Exact dimer ground states of a spin-(1, 1, ½, ½) chain with two dimers per cell

Each cell n ∈ ℤ has spins aₙ, bₙ, cₙ and dₙ of lengths 1, 1, ½ and ½ (ħ = 1), in that order. With Tₙ = aₙ + bₙ and Uₙ = cₙ + dₙ,

H = D + λV, D = Σₙ [0.5 Tₙ² + 0.5 Uₙ²], V = Σₙ [cₙ·Tₙ₊₁ + dₙ·Tₙ₊₁ + 2 bₙ·Uₙ].

Singlets on these dimers have energy 0. Bracket the range −λ₋ ≤ λ ≤ λ₊ in which no state is lower.

Bounds are rounded outwards (lower ones down, upper ones up), but values after ≈ are rounded to the nearest. Percentages come from the printed bounds.

If C is a spin, or a sum of spins, outside a dimer of total spin T, and has length at most ℓ, then −r T²/2 ≤ C·T ≤ ℓ T²/2, with r = 1 for ℓ = ½ and ℓ + 1 otherwise, the triplet being the worst case. H ≥ 0 as long as each dimer's term in D pays for its terms in λV.

For λ > 0, the terms of V, grouped by dimer, obey (cₙ₋₁ + dₙ₋₁)·Tₙ ≥ −2 Tₙ²/2 and 2 bₙ·Uₙ ≥ −4 Uₙ²/2, so λ₊ ≥ 1/4. H is also the sum of the translates of

0.5 T₂² + (1/12) U₁² + (5/12) U₂² + λ[c₁·T₂ + d₁·T₂ + 2 b₂·U₂],

which on c₁…d₂ first turns negative at |λ| = 0.4225 for total spin 0, 0.4231 for 1, 0.5243 for 2 and 4.2588 for 3 (and no sooner for any other), so λ₊ ≥ 0.422.

Any state with ⟨λV⟩ < 0 wins once |λ| > ⟨D⟩/|⟨V⟩|. Trial states that gained little or nothing are left out. As a product state that repeats every two cells, couple a₁ + c₁ (spin 3/2) with b₁ to total spin ½, pointing up, so that ⟨a₁·b₁⟩ = −5/3, ⟨b₁·c₁⟩ = −5/6, ⟨aᶻ₁⟩ = 5/9, ⟨cᶻ₁⟩ = 5/18 and ⟨bᶻ₁⟩ = −1/3; likewise a₂ + c₂ with b₂, pointing down; point d₁ up and d₂ down. Per cell this has ⟨D⟩ = 11/9 and ⟨V⟩ = −176/81, so λ₊ ≤ 9/16 ≈ 0.5625. The best state of a finite run, with singlets elsewhere, gives λ₊ ≤ 1/2 on a₁…d₁ (total spin 1) and 0.4609 on a₁…d₂ (0). Matrix-product states of bond dimension χ give λ₊ ≤ 1.6804/3.7611 ≤ 0.4468 (χ = 4), 1.6213/3.7479 ≤ 0.4326 (χ = 8) and 1.6055/3.7156 ≤ 0.4321 (χ = 16). Sharing each term among its copies in a cluster, equally or optimally, gives these lower bounds on λ₊:

best cluster tried of each length | equal shares | optimized | short of 0.4321 by | time
b₁…b₂ | 0.2499 | 0.2499 | 42% | 0.02 s
c₁…d₂ | 0.322 | 0.4224 | 2.2% | 0.02 s
b₁…d₂ | 0.2499 | 0.4247 | 1.7% | 0.04 s
a₁…d₂ | 0.387 | 0.4260 | 1.4% | 0.1 s
d₁…d₃ | 0.412 | 0.4267 | 1.2% | 0.6 s
c₁…d₃ | 0.358 | 0.4287 | 0.79% | 3 s

So 0.4287 ≤ λ₊ ≤ 0.4321. The lower bound comes from the row c₁…d₃, and the upper from the state with χ = 16, by separate certificates that are not printed.

For λ < 0, the terms of −V, grouped by dimer, obey −(cₙ₋₁ + dₙ₋₁)·Tₙ ≥ −Tₙ²/2 and −2 bₙ·Uₙ ≥ −2 Uₙ²/2, so λ₋ ≥ 1/2. H is also the sum of the translates of

0.5 T₂² + 0.05 U₁² + 0.45 U₂² + λ[c₁·T₂ + d₁·T₂ + 2 b₂·U₂],

which on c₁…d₂ first turns negative at |λ| = 0.8096 for total spin 0, 0.6393 for 1, 0.6078 for 2 and 0.7482 for 3 (and no sooner for any other), so λ₋ ≥ 0.607.

As a product state that repeats every cell, couple b₁ + c₁ (spin 3/2) with a₁ to total spin ½, pointing up, so that ⟨a₁·b₁⟩ = −5/3, ⟨a₁·c₁⟩ = −5/6, ⟨bᶻ₁⟩ = 5/9, ⟨cᶻ₁⟩ = 5/18 and ⟨aᶻ₁⟩ = −1/3; point d₁ up. Per cell this has ⟨D⟩ = 11/9 and ⟨V⟩ = 140/81, so λ₋ ≤ 99/140 ≈ 0.7071. Finite runs give λ₋ ≤ 0.6931 on a₁…d₁ (total spin 1) and 0.6509 on a₁…d₂ (2). Matrix-product states give λ₋ ≤ 1.4110/2.2510 ≤ 0.6269 (χ = 4) and 1.3817/2.2275 ≤ 0.6203 (χ = 8). Clusters give these lower bounds on λ₋:

best cluster tried of each length | equal shares | optimized | short of 0.6203 by | time
b₁…b₂ | 0.4999 | 0.4999 | 19% | 0.03 s
c₁…d₂ | 0.417 | 0.607 | 2.1% | 0.03 s
b₁…d₂ | 0.4999 | 0.607 | 2.1% | 0.06 s
a₁…d₂ | 0.5899 | 0.610 | 1.7% | 0.2 s
d₁…d₃ | 0.607 | 0.6125 | 1.3% | 0.6 s
c₁…d₃ | 0.485 | 0.6145 | 0.94% | 4 s

So 0.6145 ≤ λ₋ ≤ 0.6203. The lower bound comes from the row c₁…d₃, and the upper from the state with χ = 8, by separate certificates that are not printed.